Temple and Lehmann bounds for a potential that changes its power in the s wave

In the continuum in three dimensions, H = −∇² + V(r) (ħ = 1, mass ½), with V(r) = 0.5r arctan(r). Bound the lowest level E with ℓ = 0, using N-term polynomials in r times r e^(−0.8r) or in r² times r e^(−0.2r²) as reduced radial functions. Errors are relative to the kinetic energy.

Bounds are rounded outwards (lower ones down, upper ones up), and Temple's parameter ρ is rounded down. Errors and the gap come from the printed numbers.

Temple's bound, E ≥ ⟨H⟩ − σ²/(ρ − ⟨H⟩) with σ² = ⟨H²⟩ − ⟨H⟩², follows from (H − E)(H − ρ) ≥ 0. It needs a ρ above ⟨H⟩ and no higher than the rest of this sector's spectrum. Interval arithmetic shows V ≥ 4.8921 − 0.00153939/sinh²(0.23r) − 4.74091916 sech²(0.23r). That Pöschl–Teller potential, a constant plus α²s(s − 1)/sinh²(αr) − α²b(b + 1) sech²(αr) with α = 0.23, s = 0.97 and b = 8.98, adds −α²(b − s − 2n)² to that constant for n nodes. It therefore has its second level at 4.8921 − (0.23·6.01)² ≈ 2.981, so take ρ = 2.98. For reference, node counting gives 1.56006235 < E < 1.56006236, with a kinetic energy near 0.633. The tables give the N-term Ritz upper bound, that state's variance and Temple bound, and Lehmann's lower bound. Brackets give errors from the middle of the node count's interval.

For u = r e^(−0.8r), Hu/u = 1.6/r − 0.64 + 0.5r arctan(r). ⟨1/r⟩ = 4/5 = 0.8 and ⟨r arctan(r)⟩ ≈ 2.091168, so ⟨H⟩ ≈ 1.685584. The square is 2.56/r² − 2.048/r + 0.4096 + 0.25r² arctan²(r) + 1.6 arctan(r) − 0.64r arctan(r), so ⟨H²⟩ ≈ 3.2768 − 1.6384 + 0.4096 + 1.7328 + 1.5711 − 1.3383 ≈ 4.0136 and σ² ≈ 1.172. Temple subtracts 1.172/1.294 ≈ 0.9057.
With u normalized and ru added, the matrices of 1, H and H² are S ≈ [[1, 1.875], [1.875, 4.6875]], H ≈ [[1.68558, 3.22485], [3.22485, 10.2886]] and G ≈ [[4.01361, 5.09062], [5.09062, 27.7782]]. From the unrounded entries, Ritz's equation is λ² − 5.20242λ + 5.92438 ≈ 0. Lehmann's bound, the best Temple bound in the span, is the root below ρ of det(G − ρH − λ(H − ρS)), here λ² − 16.9959λ + 21.4013 ≈ 0.
N | Ritz | its σ² | its Temple bound | Lehmann
1 | 1.68559 (20%) | 1.1724 | 0.779 (123%) | 0.779 (123%)
2 | 1.684 (20%) | 1.341 | 0.649 (144%) | 1.369 (30%)
3 | 1.600 (6.3%) | 0.214 | 1.444 (18%) | 1.539 (3.3%)
4 | 1.5650 (0.78%) | 0.0689 | 1.516 (7.0%) | 1.547 (2.1%)
6 | 1.5624 (0.37%) | 0.0603 | 1.519 (6.5%) | 1.5573 (0.44%)
8 | 1.560149 (0.014%) | 0.00142 | 1.55914 (0.15%) | 1.55972 (0.054%)
At N = 8 (1.7 s), the Ritz state's innermost 1% of probability carries 47% of σ², and its outermost 1% carries 39%.

For u = r e^(−0.2r²), Hu/u = 1.2 − 0.16r² + 0.5r arctan(r). ⟨r²⟩ = 15/4 = 3.75 and ⟨r arctan(r)⟩ ≈ 1.930887, so ⟨H⟩ ≈ 1.565444. The square is 1.44 − 0.384r² + 0.0256r⁴ + 0.25r² arctan²(r) + 1.2r arctan(r) − 0.16r³ arctan(r), so ⟨H²⟩ ≈ 1.44000 − 1.44000 + 0.60000 + 1.23291 + 2.31706 − 1.68400 ≈ 2.46597 and σ² ≈ 0.01536. Temple subtracts 0.01536/1.415 ≈ 0.01086.
Adding r²u gives S ≈ [[1, 3.75], [3.75, 23.4375]], H ≈ [[1.56544, 6.01251], [6.01251, 51.6898]] and G ≈ [[2.46597, 9.92544], [9.92544, 127.53]]. From the unrounded entries, Ritz's equation is λ² − 4.617178λ + 4.775164 ≈ 0. Lehmann's is λ² − 5.250841λ + 5.747321 ≈ 0.
N | Ritz | its σ² | its Temple bound | Lehmann
1 | 1.56545 (0.85%) | 0.0154 | 1.5545 (0.88%) | 1.5545 (0.88%)
2 | 1.5640 (0.62%) | 0.0128 | 1.5549 (0.82%) | 1.5551 (0.78%)
3 | 1.56048 (0.066%) | 0.00227 | 1.5588 (0.20%) | 1.55920 (0.14%)
4 | 1.56022 (0.025%) | 0.00104 | 1.55948 (0.092%) | 1.55950 (0.089%)
6 | 1.560080 (0.0028%) | 0.000177 | 1.55995 (0.018%) | 1.55995 (0.018%)
8 | 1.5600655 (0.00050%) | 0.0000434 | 1.560034 (0.0045%) | 1.560035 (0.0043%)
At N = 8 (1.8 s), the Ritz state's innermost 1% of probability carries 16% of σ², and its outermost 1% carries 16%. The node count's ρ = 3.02 would take Lehmann's bound to 1.560036 (0.0042%).

With ρ = 2.98, the tables give at best 1.560035 ≤ E ≤ 1.5600655, a gap of 0.0048%.